Order of two Bloch levels at k = (1/2, 0, 1/2) in a body-centred tetragonal lattice with space group I422

A particle in the infinite continuum has H = −∇² + V, with

V = −1.5 C₁ − 2 C₂
C₁ = cos x cos z + cos y cos z
C₂ = sin 2x sin y sin z − sin x sin 2y sin z

The coordinates are the phases bᵢ·r of the conventional cell's reciprocal basis, so ∇² = ∂x² + ∂y² + 1.5∂z², with energies in units of ħ²b₁²/2m. Reciprocal vectors G = (h, j, l) have integer entries with h + j + l even, and |G|² = h² + j² + 1.5l².

At Bloch vector k = (1/2, 0, 1/2), sector A is even under (x, y, z) → (−x, y, −z). Sector B is odd under (−x, y, −z). Bound their lowest levels, E_A and E_B, and Δ = E_B − E_A.

Bounds are rounded outwards (lower ones down, upper ones up), and each term in a sum's upper bound is rounded up. Percentages and bounds on Δ come from the printed numbers.

Term by term V ≥ −(1.5×2 + 2×2) = −7, and subdividing the cell proves V ≥ v = −3.08.

Sector A has symmetrized waves of kinetic energy 0.625, 1.625, 1.625, …, of which 14 are needed.

function | kinetic energy t | mean square
f₁ = cos(x/2 + z/2) | 0.625 | 1/2
f₂ = cos(x/2 − z/2) cos y | 1.625 | 1/4
f₃ = cos(3x/2 − z/2) | 2.625 | 1/2
f₄ = cos(3x/2 + z/2) sin y | 3.625 | 1/4
f₅ = cos(x/2 − 3z/2) | 3.625 | 1/2
f₆ = cos(x/2 + z/2) sin 2y | 4.625 | 1/4
f₇ = cos(x/2 + 3z/2) cos y | 4.625 | 1/4
f₈ = cos(3x/2 + 3z/2) | 5.625 | 1/2
f₉ = cos(3x/2 − z/2) sin 2y | 6.625 | 1/4
f₁₀ = cos(3x/2 − 3z/2) sin y | 6.625 | 1/4
f₁₁ = cos(5x/2 − z/2) sin y | 7.625 | 1/4
f₁₂ = cos(x/2 − 3z/2) sin 2y | 7.625 | 1/4
f₁₃ = cos(3x/2 + 3z/2) sin 2y | 9.625 | 1/4
f₁₄ = cos(5x/2 + 3z/2) sin y | 10.625 | 1/4

C₁f₁ = (1/4) f₁ + (1/2) f₂ + (1/4) f₃ + (1/4) f₅ + (1/2) f₇ + (1/4) f₈
C₂f₁ = −(1/4) f₄ + (1/4) f₆ − (1/4) f₉ + (1/4) f₁₀ + (1/4) f₁₁ − (1/4) f₁₂ + (1/4) f₁₃ − (1/4) f₁₄
Vf₁ = −0.375 f₁ − 0.75 f₂ − 0.375 f₃ + 0.5 f₄ − 0.375 f₅ − 0.5 f₆ − 0.75 f₇ − 0.375 f₈ + 0.5 f₉ − 0.5 f₁₀ − 0.5 f₁₁ + 0.5 f₁₂ − 0.5 f₁₃ + 0.5 f₁₄

So f₁ has energy θ = 0.625 − 0.375 = 0.25, and squared couplings (after normalization) w₂ = 0.75²/2 = 0.28125, w₃ = 0.375² = 0.140625, w₄ = 0.5²/2 = 0.125, w₅ = 0.375² = 0.140625, w₆ = 0.5²/2 = 0.125, w₇ = 0.75²/2 = 0.28125, w₈ = 0.375² = 0.140625, w₉ = 0.5²/2 = 0.125, w₁₀ = 0.5²/2 = 0.125, w₁₁ = 0.5²/2 = 0.125, w₁₂ = 0.5²/2 = 0.125, w₁₃ = 0.5²/2 = 0.125 and w₁₄ = 0.5²/2 = 0.125. W = V − v is nonnegative with mean 2.705 in f₁, so Cauchy–Schwarz gives W ≥ |Wf₁⟩⟨Wf₁|/⟨f₁, Wf₁⟩ (Aronszajn). This rank-one term lifts the lowest level of −∇² + v from −2.455 to at least E, for any E between that and the next level, −1.455, at which Σ w/(t + v − E) ≤ 2.705²/(E + 2.455) − 2.705. At E = −1.52 the left side is 0.28125/0.065 + 0.140625/1.065 + 0.265625/2.065 + 0.40625/3.065 + 0.140625/4.065 + 0.25/5.065 + 0.25/6.065 + 0.125/8.065 + 0.125/9.065 ≤ 4.327 + 0.133 + 0.129 + 0.133 + 0.035 + 0.050 + 0.042 + 0.016 + 0.014 = 4.879 and the right is at least 5.12, so E_A ≥ −1.52. V averages −0.375 in f₂, so f₁ + u f₂ has energy (0.25 − 0.75 u + 0.625 u²)/(1 + 0.5 u²), and u = 0.61 gives E_A ≤ 0.03.

Sector B starts at t = 0.625, 1.625, 1.625, …, of which 14 are needed.

function | t | mean square
g₁ = sin(x/2 + z/2) | 0.625 | 1/2
g₂ = sin(x/2 − z/2) cos y | 1.625 | 1/4
g₃ = sin(3x/2 − z/2) | 2.625 | 1/2
g₄ = sin(3x/2 + z/2) sin y | 3.625 | 1/4
g₅ = sin(x/2 − 3z/2) | 3.625 | 1/2
g₆ = sin(x/2 + z/2) sin 2y | 4.625 | 1/4
g₇ = sin(x/2 + 3z/2) cos y | 4.625 | 1/4
g₈ = sin(3x/2 + 3z/2) | 5.625 | 1/2
g₉ = sin(3x/2 − z/2) sin 2y | 6.625 | 1/4
g₁₀ = sin(3x/2 − 3z/2) sin y | 6.625 | 1/4
g₁₁ = sin(5x/2 − z/2) sin y | 7.625 | 1/4
g₁₂ = sin(x/2 − 3z/2) sin 2y | 7.625 | 1/4
g₁₃ = sin(3x/2 + 3z/2) sin 2y | 9.625 | 1/4
g₁₄ = sin(5x/2 + 3z/2) sin y | 10.625 | 1/4

C₁g₁ = −(1/4) g₁ + (1/2) g₂ + (1/4) g₃ − (1/4) g₅ + (1/2) g₇ + (1/4) g₈
C₂g₁ = (1/4) g₄ − (1/4) g₆ − (1/4) g₉ − (1/4) g₁₀ + (1/4) g₁₁ + (1/4) g₁₂ + (1/4) g₁₃ − (1/4) g₁₄
Vg₁ = 0.375 g₁ − 0.75 g₂ − 0.375 g₃ − 0.5 g₄ + 0.375 g₅ + 0.5 g₆ − 0.75 g₇ − 0.375 g₈ + 0.5 g₉ + 0.5 g₁₀ − 0.5 g₁₁ − 0.5 g₁₂ − 0.5 g₁₃ + 0.5 g₁₄

Here θ = 0.625 + 0.375 = 1, and w₂ = 0.75²/2 = 0.28125, w₃ = 0.375² = 0.140625, w₄ = 0.5²/2 = 0.125, w₅ = 0.375² = 0.140625, w₆ = 0.5²/2 = 0.125, w₇ = 0.75²/2 = 0.28125, w₈ = 0.375² = 0.140625, w₉ = 0.5²/2 = 0.125, w₁₀ = 0.5²/2 = 0.125, w₁₁ = 0.5²/2 = 0.125, w₁₂ = 0.5²/2 = 0.125, w₁₃ = 0.5²/2 = 0.125 and w₁₄ = 0.5²/2 = 0.125. Now W has mean 3.455, and E = −1.49 lies between −2.455 and −1.455. The sum is 0.28125/0.035 + 0.140625/1.035 + 0.265625/2.035 + 0.40625/3.035 + 0.140625/4.035 + 0.25/5.035 + 0.25/6.035 + 0.125/8.035 + 0.125/9.035 ≤ 8.036 + 0.136 + 0.131 + 0.134 + 0.035 + 0.050 + 0.042 + 0.016 + 0.014 = 8.594, against 3.455²/0.965 − 3.455 ≥ 8.914, so E_B ≥ −1.49. V averages 0.375 in g₂, so g₁ + u g₂ has energy (1 − 0.75 u + u²)/(1 + 0.5 u²), and u = 0.61 gives E_B ≤ 0.78.

So far −1.52 ≤ Δ ≤ 2.3, which leaves the order open. Now let P project on a sector's n functions of least kinetic energy, listed above or not. Ritz's upper bound ignores the rest. Schur's lower bound keeps the couplings to them, but lowers V to −3.08 among them. Aronszajn's lowers W = V + 3.08 ≥ 0 to WP(PWP)⁻¹PW, and also bounds the second level, which Temple's inequality needs.

sector | n | Ritz (upper) | Schur | Aronszajn | Temple | (upper − best lower)/splitting | time
A | 1 | 0.25 | −1.66 | −1.52 | no bound | 242% | 4 ms
A | 3 | 0.02 | −0.90 | −0.73 | no bound | 103% | 5 ms
A | 7 | −0.14 | −0.52 | −0.46 | −1.63 | 44% | 5 ms
A | 17 | −0.291 | −0.353 | −0.349 | −0.663 | 7.9% | 7 ms
A | 41 | −0.3308 | −0.3339 | −0.3339 | −0.3666 | 0.42% | 14 ms
A | 91 | −0.33322 | −0.33338 | −0.33338 | −0.33631 | 0.022% | 38 ms
A | 202 | −0.33336018 | −0.33336083 | −0.33336083 | −0.33338284 | 8.9×10⁻⁵% | 0.1 s
B | 1 | 1.00 | −1.60 | −1.49 | no bound | 341% | 4 ms
B | 3 | 0.77 | −0.65 | −0.54 | no bound | 179% | 4 ms
B | 7 | 0.62 | 0.12 | 0.21 | −6.94 | 56% | 5 ms
B | 17 | 0.48 | 0.35 | 0.36 | −0.37 | 16% | 7 ms
B | 41 | 0.4024 | 0.3965 | 0.3968 | 0.3125 | 0.77% | 13 ms
B | 91 | 0.39803 | 0.39763 | 0.39764 | 0.38827 | 0.053% | 35 ms
B | 202 | 0.3976871 | 0.3976848 | 0.3976849 | 0.3975894 | 0.00030% | 0.1 s

Hence 0.73104508 ≤ Δ ≤ 0.73104793, and A is lower. Among all the levels at this k (uncertified), E_A is band 1 and E_B is band 2.

First-order perturbation theory gives Δ = 0.75. Second order gives 0.25 − 0.28125/1 − 0.140625/2 − 0.265625/3 − 0.40625/4 − 0.140625/5 − 0.25/6 − 0.25/7 − 0.125/9 − 0.125/10 ≈ −0.42356 for A, which is provably too low, by about 12% of |Δ|. For B it gives 1 − 0.28125/1 − 0.140625/2 − 0.265625/3 − 0.40625/4 − 0.140625/5 − 0.25/6 − 0.25/7 − 0.125/9 − 0.125/10 ≈ 0.32644, which is provably too low, by about 9.7% of |Δ|.

Against E_A ≈ −0.333, at n = 7 the Ritz value, −0.143, is 0.190 too high and the Schur bound, −0.514, is 0.181 too low. The omitted part of the state has mean kinetic energy 5.5 and mean potential −0.6 (uncertified), where the bound assumes −3.08. Giving every omitted function the least of their kinetic energies, 4.625, makes the Schur bound −0.653, which multiplies its error by 1.8. Using the floor −7 instead makes the Schur bound −2.658, which multiplies its error by 13.